LiH₂⁴⁺ as an isosceles triangle with an apex of 40°: a lower bound from the local energy, built term by term

An electron moves around these fixed nuclei, with positions (x, y, z) in bohr:
  1: charge 3 at (−0.039, 0, 0)
  2: charge 1 at (0.525, 0.205, 0)
  3: charge 1 at (0.525, −0.205, 0)
E is the ground-state energy. In atomic units, without the constant repulsion between the nuclei, H = −∇²/2 + V, where V is the sum over the nuclei of −(charge)/(distance from the nucleus). Write Δ for ∇².
A variational calculation with many Gaussians gives E ≈ −7.910 (computed). The task is to prove a lower bound without a basis set.

Terms that are alike share a coefficient, and are written as sums:
  Σ is over all the nuclei
  Σ_A is over nucleus 1
  Σ_B is over nuclei 2 and 3
  Σ_K is over the pair (2, 3), 0.41 apart
  Σ_L is over the pairs (1, 2) and (1, 3), 0.60 apart
  Σ_T is over the triple (1, 2, 3)
Inside a sum, a, b and d are the electron's distances from the first, second and third nucleus. So |∇a| = 1 and Δa = 2/a, and c = ∇a·∇b is the cosine of the angle between the directions to the two nuclei. Also r² = x² + y² + z².

The local energy of φ = exp(−S) is
  W = Hφ/φ = V + ΔS/2 − |∇S|²/2.
For any state ψ, integration by parts gives ⟨ψ|H − W|ψ⟩ = ∫|∇ψ − ψ∇φ/φ|²/2 ≥ 0, so E ≥ inf W (Barta's inequality). Here S must be finite inside the region. It may have cusps, but no kink across a surface, which would add a delta function to W. W is concave in the coefficients of S, so optimizing them is a convex problem with one constraint for each configuration, and only a few constraints are active. Adding a multiple of f to S changes W at the rate Δf/2 − ∇S·∇f. It can raise the best bound by at most its coefficient times the sum of these rates, weighted by the active constraints' Lagrange multipliers. Limits are for ε → 0⁺. Where W diverges, the constraint is that its leading coefficient is not negative, and the rates are those of that coefficient. The rates use the printed coefficients. Multipliers and optimized values are only computed. The multipliers add up to 1, apart from those where W diverges, and negligible ones are left out. “Proved” means that W ≥ the bound was verified for all configurations by interval arithmetic on boxes, with 1/r as a coordinate far away, and with each pole bounded through its coefficient. Proved bounds are rounded down, and the gaps and their percentages come from the bounds and E as printed.

Start with S = α Σ_A(a) + β Σ_B(a), a product of orbitals on all the nuclei. W's poles at the nuclei must not be negative, so α ≥ 3 and β ≥ 1. But far away all the ∇a are parallel, so |∇S|² tends to at least 25, and the best bound is only −25/2. S needs each cusp only near its own nucleus.

Each new term comes from a scan of simple ones, with additive constants sized from the variational calculation. Every candidate in turn is added, with all the coefficients roughly optimized, and one is picked by how close its bound comes to the computed E, with a penalty for a long formula. The other candidates shown are sampled afterwards, favouring those that gain, but leaving out any that beat it or nearly tie. Pairs of the candidates shown are tried too, though some may be skipped. A pair is kept only if it looks clearly better than those tried that include the term picked and have no tiny coefficient. The search also tries dropping a term that it added earlier, or changing any additive constant in it. These tries are reported only when they are adopted.

Round 1. About 190 candidates are tried for a term γf, including these:
  f = Σ_B(1/(0.05 + a²)), Δf = Σ_B(8a²/(0.05 + a²)³ − 6/(0.05 + a²)²).
  f = ln(5 Σ_A(exp(−1.5a)) + Σ_B(exp(−1.5a))).
  f = ln(2 Σ_A(exp(−4a)) + Σ_B(exp(−4a))).
  f = Σ_K(ln(0.2 + ab)), Δf = Σ_K(2a/(b(0.2 + ab)) + 2b/(a(0.2 + ab)) + 2c/(0.2 + ab) − a²/(0.2 + ab)² − b²/(0.2 + ab)² − 2abc/(0.2 + ab)²).
  f = ln(Σ(exp(−2.5a))), for which, with m for the sum, ∇m = Σ((−2.5 exp(−2.5a))∇a), Δm = Σ((6.25 − 5/a) exp(−2.5a)) and Δf = Δm/m − |∇m|²/m².
With all the coefficients optimized again:
  f | best γ | bound
  Σ_B(1/(0.05 + a²)) | no gain (meaning under about 1% of what is left to gain)
  ln(5 Σ_A(exp(−1.5a)) + Σ_B(exp(−1.5a))) | −2.4 | −8.09
  ln(2 Σ_A(exp(−4a)) + Σ_B(exp(−4a))) | −0.38 | −8.34
  Σ_K(ln(0.2 + ab)) | 0.35 | −10.79
  ln(Σ(exp(−2.5a))) | −0.79 | −8.47
Keep ln(5 Σ_A(exp(−1.5a)) + Σ_B(exp(−1.5a))), so that S = α Σ_A(a) + β Σ_B(a) + γ ln(5 Σ_A(exp(−1.5a)) + Σ_B(exp(−1.5a))).
With γ = −2.43, β = 0.03 and α = −0.06, E ≥ −8.096 is proved, which leaves a gap of 0.19 to the computed E.
At the optimum, the active constraints are:
  (1) (−0.014, 0.002, 0.285), 0.29 from nucleus 1: multiplier 0.86
  (2) (0.65, 0.3, 0), 0.16 from nucleus 2: multiplier 0.14

Round 2. About 170 candidates are tried for a term δf, including these:
  f = x/(0.2 + r²)², Δf = 24r²x/(0.2 + r²)⁴ − 20x/(0.2 + r²)³.
  f = Σ_B(a²/(1 + a)), Δf = Σ_B(6/(1 + a) − 6a/(1 + a)² + 2a²/(1 + a)³).
  f = Σ_L(1/(0.5 + ab)), Δf = Σ_L(−2a/(b(0.5 + ab)²) − 2b/(a(0.5 + ab)²) − 2c/(0.5 + ab)² + 2a²/(0.5 + ab)³ + 2b²/(0.5 + ab)³ + 4abc/(0.5 + ab)³).
  f = Σ_L(1/(0.2 + ab)), Δf = Σ_L(−2a/(b(0.2 + ab)²) − 2b/(a(0.2 + ab)²) − 2c/(0.2 + ab)² + 2a²/(0.2 + ab)³ + 2b²/(0.2 + ab)³ + 4abc/(0.2 + ab)³).
  f = Σ_L(a/(1 + b)), Δf = Σ_L(2/(a(1 + b)) − 2a/(b(1 + b)²) − 2c/(1 + b)² + 2a/(1 + b)³).
  f = Σ_L(ln(a + b)), Δf = Σ_L(2/(a(a + b)) + 2/(b(a + b)) − 2(1 + c)/(a + b)²).
With all the coefficients optimized again:
  f | rates at (1), (2) | weighted sum | best δ | bound
  x/(0.2 + r²)² | 6.5, 9.5 | 6.9 | 0.0043 | −8.067
  Σ_B(a²/(1 + a)) | 0.22, 1.3 | 0.37 | 0.14 | −8.060
  Σ_L(1/(0.5 + ab)) | 1.7, −0.87 | 1.3 | 0.021 | −8.073
  Σ_L(1/(0.2 + ab)) | 15, 6.5 | 14 | 0.0036 | −8.052
  Σ_L(a/(1 + b)) | 0.29, −4.8 | −0.42 | −0.20 | −8.038
  Σ_L(ln(a + b)) | −2.9, −4.6 | −3.1 | −0.042 | −7.974
Keep Σ_L(ln(a + b)), so that S = α Σ_A(a) + β Σ_B(a) + γ ln(5 Σ_A(exp(−1.5a)) + Σ_B(exp(−1.5a))) + δ Σ_L(ln(a + b)).
With δ = −0.042, γ = −2.43, β = 0.083 and α = 0.013, E ≥ −7.976 is proved, which leaves a gap of 0.066.
At the optimum, the active constraints are:
  (1) (−0.06, 0, 0.34), 0.34 from nucleus 1: multiplier 0.56
  (2) (0.72, 0.38, 0), 0.26 from nucleus 2: multiplier 0.29
  (3) (0.09, 0, 0), 0.13 from nucleus 1: multiplier 0.15

Round 3. About 170 candidates are tried for a term ηf, including these:
  f = ln(0.2 Σ_A(exp(−6a)) + Σ_B(exp(−6a))).
  f = ln(Σ(1/(0.2 + a))), for which, with m for the sum, ∇m = Σ((−1/(0.2 + a)²)∇a), Δm = Σ(2/(0.2 + a)³ − 2/(a(0.2 + a)²)) and Δf = Δm/m − |∇m|²/m².
  f = Σ_T(abd/(a + b + d)³).
  f = ln(Σ(1/(1 + a))), for which, with m for the sum, ∇m = Σ((−1/(1 + a)²)∇a), Δm = Σ(2/(1 + a)³ − 2/(a(1 + a)²)) and Δf = Δm/m − |∇m|²/m².
  f = Σ_L(1/(a² + b²)), Δf = Σ_L(−12/(a² + b²)² + 8a²/(a² + b²)³ + 8b²/(a² + b²)³ + 16abc/(a² + b²)³).
With all the coefficients optimized again:
  f | rates at (1), (2), (3) | weighted sum | best η | bound
  ln(0.2 Σ_A(exp(−6a)) + Σ_B(exp(−6a))) | 8.3, −0.11, −10 | 3.1 | 0.0075 | −7.959
  ln(Σ(1/(0.2 + a))) | 2.2, 2.3, −6.2 | 0.97 | 0.0068 | −7.969
  Σ_T(abd/(a + b + d)³) | −0.077, −0.058, 0.19 | −0.031 | no gain
  ln(Σ(1/(1 + a))) | 0.67, 0.77, −3.0 | 0.15 | 0.25 | −7.951
  Σ_L(1/(a² + b²)) | 27, 21, −170 | −4.3 | no gain
Keep ln(Σ(1/(1 + a))), so that S = α Σ_A(a) + β Σ_B(a) + γ ln(5 Σ_A(exp(−1.5a)) + Σ_B(exp(−1.5a))) + δ Σ_L(ln(a + b)) + η ln(Σ(1/(1 + a))).
With η = 0.25, δ = −0.036, γ = −2.551, β = 0.1 and α = −0.059, E ≥ −7.953 is proved, which leaves a gap of 0.043.
At the optimum, the active constraints are:
  (1) (0.1, 0, 0.45), 0.47 from nucleus 1: multiplier 0.79
  (2) (0.63, 0.36, 0), 0.19 from nucleus 2: multiplier 0.12
  (3) (0.25, 0, 0), 0.29 from nucleus 1: multiplier 0.09
  (4) (ε − 0.039, 0, 0), on nucleus 1: εW → α − 1.29γ + 3.33δ − 0.444η − 3 (to three digits), multiplier 0.93

Round 4. About 160 candidates are tried for a term ζf, including these:
  f = Σ_B(ln(0.2 + a²)), Δf = Σ_B(6/(0.2 + a²) − 4a²/(0.2 + a²)²).
  f = Σ_A(ln(0.05 + a²)), Δf = Σ_A(6/(0.05 + a²) − 4a²/(0.05 + a²)²).
  f = Σ_K(ab/(a + b)), Δf = Σ_K(2a/(b(a + b)) + 2b/(a(a + b)) + 2c/(a + b) − 2a(2 + c)/(a + b)² − 2b(2 + c)/(a + b)² + 4ab(1 + c)/(a + b)³).
  f = Σ_L(1/(a + b)), Δf = Σ_L(−2/(a(a + b)²) − 2/(b(a + b)²) + 4(1 + c)/(a + b)³).
  f = Σ_B(1/(0.5 + a²)), Δf = Σ_B(8a²/(0.5 + a²)³ − 6/(0.5 + a²)²).
With all the coefficients optimized again:
  f | rates at (1), (2), (3), (4) | weighted sum | best ζ | bound
  Σ_B(ln(0.2 + a²)) | −3.6, 3.3, 20, 0 | −0.65 | −0.011 | −7.948
  Σ_A(ln(0.05 + a²)) | −6.0, −6.2, 5.5, 0 | −5.0 | −0.0028 | −7.941
  Σ_K(ab/(a + b)) | −0.37, 0.67, 1.6, 0 | −0.068 | no gain
  Σ_L(1/(a + b)) | 6.8, 7.6, −27, −5.6 | −1.4 | −0.010 | −7.938
  Σ_B(1/(0.5 + a²)) | 3.8, −2.5, −17, 0 | 1.2 | 0.0086 | −7.945
Keep Σ_L(1/(a + b)), so that S = α Σ_A(a) + β Σ_B(a) + γ ln(5 Σ_A(exp(−1.5a)) + Σ_B(exp(−1.5a))) + δ Σ_L(ln(a + b)) + η ln(Σ(1/(1 + a))) + ζ Σ_L(1/(a + b)).
With ζ = −0.01, η = 0.19, δ = −0.061, γ = −2.517, β = 0.111 and α = −0.0143, E ≥ −7.94 is proved, which leaves a gap of 0.030.
At the optimum, the active constraints are:
  (1) (0.04, 0, 0.39), 0.40 from nucleus 1: multiplier 0.46
  (2) (0.69, 0.42, 0), 0.27 from nucleus 2: multiplier 0.27
  (3) (0.1, 0, 0.17), 0.22 from nucleus 1: multiplier 0.24
  (4) (−1/ε, 0.1/ε, 0), far away: multiplier 0.03
  (5) (ε − 0.039, 0, 0), on nucleus 1: εW → α − 1.29γ + 3.33δ − 0.444η − 5.55ζ − 3 (to three digits), multiplier 0.57

Round 5. About 160 candidates are tried for a term κf, including these:
  f = Σ_K(ab/(1 + a + b)), Δf = Σ_K(2a/(b(1 + a + b)) + 2b/(a(1 + a + b)) + 2c/(1 + a + b) − 2a(2 + c)/(1 + a + b)² − 2b(2 + c)/(1 + a + b)² + 4ab(1 + c)/(1 + a + b)³).
  f = Σ_K(ab/(a + b)).
  f = ln(30 Σ_A(exp(−6a)) + Σ_B(exp(−6a))).
  f = Σ_K(ln(a + b)), Δf = Σ_K(2/(a(a + b)) + 2/(b(a + b)) − 2(1 + c)/(a + b)²).
  f = z²/(0.2 + r²), Δf = 2/(0.2 + r²) − 14z²/(0.2 + r²)² + 8r²z²/(0.2 + r²)³.
With all the coefficients optimized again:
  f | rates at (1), (2), (3), (4), (5) | weighted sum | best κ | bound
  Σ_K(ab/(1 + a + b)) | −0.16, 0.019, 0.81, −2.0, 0 | 0.066 | 0.052 | −7.9357
  Σ_K(ab/(a + b)) | −0.31, −0.24, 0.88, −2.0, 0 | −0.056 | −0.021 | −7.9373
  ln(30 Σ_A(exp(−6a)) + Σ_B(exp(−6a))) | 4.3, 7.1, −11, 24, −6.0 | −1.4 | −0.0066 | −7.9313
  Σ_K(ln(a + b)) | −1.8, −3.7, 2.5, 0, 0 | −1.2 | −0.0061 | −7.9328
  z²/(0.2 + r²) | −7.7, 1.2, −2.0, 0, 0 | −3.7 | −0.0018 | −7.9321
Keep ln(30 Σ_A(exp(−6a)) + Σ_B(exp(−6a))), so that S = α Σ_A(a) + β Σ_B(a) + γ ln(5 Σ_A(exp(−1.5a)) + Σ_B(exp(−1.5a))) + δ Σ_L(ln(a + b)) + η ln(Σ(1/(1 + a))) + ζ Σ_L(1/(a + b)) + κ ln(30 Σ_A(exp(−6a)) + Σ_B(exp(−6a))).
With κ = −0.007, ζ = −0.014, η = 0.14, δ = −0.0724, γ = −2.452, β = 0.1196 and α = 0.021, E ≥ −7.933 is proved, which leaves a gap of 0.023.

In all, S = 0.021 Σ_A(a) + 0.1196 Σ_B(a) − 2.452 ln(5 Σ_A(exp(−1.5a)) + Σ_B(exp(−1.5a))) − 0.0724 Σ_L(ln(a + b)) + 0.14 ln(Σ(1/(1 + a))) − 0.014 Σ_L(1/(a + b)) − 0.007 ln(30 Σ_A(exp(−6a)) + Σ_B(exp(−6a)))
gives E ≥ −7.933. The gap is 0.29% of the binding energy, −E.